A Delsarte–Yudin test of the axes through an eigenspace embedding of the Grassmann graph of 2-dimensional subspaces of GF(2)⁴ as a ground state of exp(−4r²) on ℝP¹³

N = 35 undirected axes in ℝ¹⁴ act as classical particles. Two at an angle θ have the distance r = sin θ. The energy E sums exp(−4r²) over all 595 pairs, and E₀ is its minimum. The candidate is the axes through the vertices of the Grassmann graph of 2-dimensional subspaces of GF(2)⁴, which is distance-regular with intersection array {18, 8; 1, 9}, projected on the eigenspace 3 of its adjacency matrix and normalized.

Bounds are rounded outwards (lower ones down, upper ones up). Unlike other decimals, differences from a bound (also as percentages) use its printed value.

A vertex has 18, 16 others at graph distances 1, 2. The eigenvalue equation for the inner products t_i at distance i reads 18t₁ = 3, 1 + 9t₁ + 8t₂ = 3t₁, so they are 1/6, −1/4. Their squares sum to 5/2 over all vertices, which confirms the dimension 35/(5/2) = 14. For axes these inner products are squared.

With t = cos²θ, a pair has f(t) = exp(4t − 4). The zonal polynomials of ℝP¹³ are P₁ = (14t − 1)/13, P₂ = (96t² − 32t + 1)/65, P₃ = (528t³ − 360t² + 54t − 1)/221, … Decimals are calculated from unrounded values, and then rounded.
t | partners n | f | P₁ | P₂ | P₃
1/36 | 18 | 0.02046808 | −11/234 | 1/351 | 227/214812
1/16 | 16 | 0.02351775 | −1/104 | −1/104 | 281/56576
So E/N = ½ Σ n f = 0.372355. The candidate's structure factors S_k = 1 + Σ n P_k are S₁ = 0, S₂ = 35/39, S₃ = 104875/95472, so it's a 1-design. Any configuration's S_k are sums of squares, and for h = Σ c_k P_k,
2E/N = 35c₀ − h(1) + Σ n (f − h) + Σ_(k≥1) c_k S_k.
A bound needs h ≤ f and c₁, c₂, … ≥ 0.

Interpolating f at its own 1/36, 1/36, 1/16, 1/16 gives Newton coefficients 0.02046808, 0.0818723, 0.1715961, 0.2341394, and h = 0.02635204 + 0.1398291 P₁ + 0.2055592 P₂ + 0.09800153 P₃. It proves E₀/N ≥ 0.2262, and misses the candidate by (c₂S₂ + c₃S₃)/2 ≈ 0.146.

With S₁ = 0 the 34 partners have the mean t = 3/68, so Jensen's inequality suggests a tangent there. At t = 3/68, f = 0.02185055 and f′ = 0.08740218, so the tangent is h = 0.02423758 + 0.08115917 P₁. The slack f − h = (t − 3/68)² f⁽²⁾(ξ)/2 is nonnegative, like every derivative of f. Hence E₀/N ≥ (35c₀ − h(1))/2 ≈ (35 × 0.02423758 − 0.105397)/2, and
0.371459 ≤ E₀/N ≤ 0.372355.

These bounds differ by 0.000896, which is 1.1% of the 0.0800 saved over random positions. Of the slack, 45.9% comes from t = 1/36 and 54.1% from t = 1/16. The candidate is not a ground state: numerical descent reaches a verified E/N ≤ 0.372104, which is below the candidate's E/N by 0.000251, or 28% of the gap. So 0.371459 ≤ E₀/N ≤ 0.372104.